Solvable potentials from below for a three-term power-law potential in three dimensions

(a) A particle in three dimensions has H = −∇² + V with V = r³ + r/2 + 2/r² (ħ²/2m = 1). E₀ < E₁ < … are its levels among radial states. Bound the first levels from below, each by its own solvable potential, and enclose the spacing E₁ − E₀.
(b) As in (a), with V = r³ + 9r + 2/r².

Bounds are rounded outwards (lower ones down, upper ones up). Percentages and bounds on E₁ − E₀ come from the rounded numbers as printed.

(a) Here ∇²ψ = ψ″ + 2ψ′/r, with weight r².

By the min–max principle, V ≥ V₀ + C everywhere puts each level at least C above the matching level of V₀. The best V₀ can differ for each n.

Level n = 0. The isotonic potential V₀ = 9r²/4 + 2/r² has levels eₙ = (3/2)(4n + 5). Since
  V − V₀ + 39/40 = r³ − 9r²/4 + r/2 + 39/40 = (r − 7/5)²(r + 67/180) + (8/45)(r − 47/40)² ≥ 0
min–max gives E₀ ≥ 15/2 − 39/40 = 261/40.

Level n = 1. The isotonic potential V₀ = 25r²/9 + 2/r² has levels eₙ = (5/3)(4n + 5). Since
  V − V₀ + 7/3 = r³ − 25r²/9 + r/2 + 7/3 = (r − 7/4)²(r + 241/336) + (5/1008)(r − 21/4)² ≥ 0
min–max gives E₁ ≥ 15 − 7/3 = 38/3.

Level n = 2. The isotonic potential V₀ = 25r²/9 + 2/r² has levels eₙ = (5/3)(4n + 5). Since
  V − V₀ + 19/8 = r³ − 25r²/9 + r/2 + 19/8 = r(r − 5/3)² + (5/9)(r − 41/20)² + 29/720 ≥ 0
min–max gives E₂ ≥ 65/3 − 19/8 = 463/24.

Upper bounds. The eigenvalues of H on any two-dimensional subspace, its Ritz values, lie above E₀ and E₁ in turn. Take φ = r⁵ e^(−5r) and the orthogonal χ = (r − 13/10)φ. Matrix elements are taken as (g, Hh) = ∫(g′h′ + Vgh). Averaging over the normalized φ², ⟨rⁿ⁺¹⟩/⟨rⁿ⟩ = (n + 13)/10, so ⟨1/r²⟩ = 25/33, ⟨1/r⟩ = 5/6, ⟨r⟩ = 13/10, ⟨r²⟩ = 91/50, ⟨r³⟩ = 273/100, ⟨r⁴⟩ = 546/125 and ⟨r⁵⟩ = 4641/625. Then
  (φ, Hφ) = ⟨r³ + r/2 + 25 − 50/r + 27/r²⟩ = 273/100 + 13/20 + 25 − 125/3 + 225/11 = 11827/1650
  (φ, Hχ) = ⟨r⁴ − 13r³/10 + r²/2 + 487r/20 − 175/2 + 97/r − 351/(10r²)⟩ = 546/125 − 3549/1000 + 91/100 + 6331/200 − 175/2 + 485/6 − 585/22 = 1043/8250
  (χ, Hχ) = ⟨r⁵ − 13r⁴/5 + 219r³/100 + 237r²/10 − 24831r/200 + 893/4 − 1677/(10r) + 4563/(100r²)⟩ = 4641/625 − 7098/625 + 59787/10000 + 21567/500 − 322803/2000 + 893/4 − 559/4 + 1521/44 = 2033/1100
  ‖χ‖² = ⟨r² − 13r/5 + 169/100⟩ = 91/50 − 169/50 + 169/100 = 13/100
The Ritz values solve (E − 11827/1650)(E − 2033/143) = 1087849/8848125, so E₀ ≤ 458701/42900 − √((151199/42900)² + 1087849/8848125) < 7.16 and E₁ ≤ 458701/42900 + √((151199/42900)² + 1087849/8848125) < 14.24.

So 6.52 ≤ E₀ ≤ 7.16 and 12.66 ≤ E₁ ≤ 14.24, which gives 5.50 ≤ E₁ − E₀ ≤ 7.72. Numerically (not certified) the levels are 6.807, 13.502 and 20.766, so the lower bounds 6.52, 12.66 and 19.29 miss by 4.3%, 13% and 22% of the first spacing.

(b) Level n = 0. The isotonic potential V₀ = 8281r²/1600 + 36/(25r²) has levels eₙ = (91/40)(4n + 23/5). Since
  r²(V − V₀ − 157/30) = r⁵ − 8281r⁴/1600 + 9r³ − 157r²/30 + 14/25 = (r − 2/3)²[(r − 2)²(r + 757/4800) + 19r/300 + 5543/147000] + (253009/661500)(r − 417/503)² ≥ 0
min–max gives E₀ ≥ 2093/200 + 157/30 = 9419/600.

Level n = 1. The isotonic potential V₀ = 529r²/100 + 3999/(2500r²) has levels eₙ = (23/10)(4n + 118/25). Since
  r²(V − V₀ − 10837/2250) = r⁵ − 529r⁴/100 + 9r³ − 10837r²/2250 + 1001/2500 = (r − 3/5)²[(r − 11/5)²(r + 3/50) + (1859/8100)(r − 123/65)²] + 83r⁴/4050 ≥ 0
min–max gives E₁ ≥ 2507/125 + 10837/2250 = 55963/2250.

Level n = 2. The isotonic potential V₀ = 1521r²/256 + 2/r² has levels eₙ = (39/16)(4n + 5). Since
  V − V₀ = r³ − 1521r²/256 + 9r = r(r − 3)² + 15r²/256 ≥ 0
min–max gives E₂ ≥ 507/16.

Upper bounds. Take φ = r³ e^(−9r/2) and the orthogonal χ = (r − 1)φ. Averaging over the normalized φ², ⟨rⁿ⁺¹⟩/⟨rⁿ⟩ = (n + 9)/9, so ⟨1/r²⟩ = 81/56, ⟨1/r⟩ = 9/8, ⟨r⟩ = 1, ⟨r²⟩ = 10/9, ⟨r³⟩ = 110/81, ⟨r⁴⟩ = 440/243 and ⟨r⁵⟩ = 5720/2187. Then
  (φ, Hφ) = ⟨r³ + 9r + 81/4 − 27/r + 11/r²⟩ = 110/81 + 9 + 81/4 − 243/8 + 891/56 = 18307/1134
  (φ, Hχ) = ⟨r⁴ − r³ + 9r² + 45r/4 − 207/4 + 41/r − 11/r²⟩ = 440/243 − 110/81 + 10 + 45/4 − 207/4 + 369/8 − 891/56 = 284/1701
  (χ, Hχ) = ⟨r⁵ − 2r⁴ + 10r³ + 9r²/4 − 135r/2 + 405/4 − 55/r + 11/r²⟩ = 5720/2187 − 880/243 + 1100/81 + 5/2 − 135/2 + 405/4 − 495/8 + 891/56 = 43784/15309
  ‖χ‖² = ⟨r² − 2r + 1⟩ = 10/9 − 2 + 1 = 1/9
The Ritz values solve (E − 18307/1134)(E − 43784/1701) = 80656/321489, so E₀ ≤ 142489/6804 − √((32647/6804)² + 80656/321489) < 16.12 and E₁ ≤ 142489/6804 + √((32647/6804)² + 80656/321489) < 25.77.

So 15.69 ≤ E₀ ≤ 16.12 and 24.87 ≤ E₁ ≤ 25.77, which gives 8.75 ≤ E₁ − E₀ ≤ 10.08. Numerically (not certified) the levels are 15.946, 25.188 and 34.414, so the lower bounds 15.69, 24.87 and 31.68 miss by 2.8%, 3.4% and 30% of the first spacing.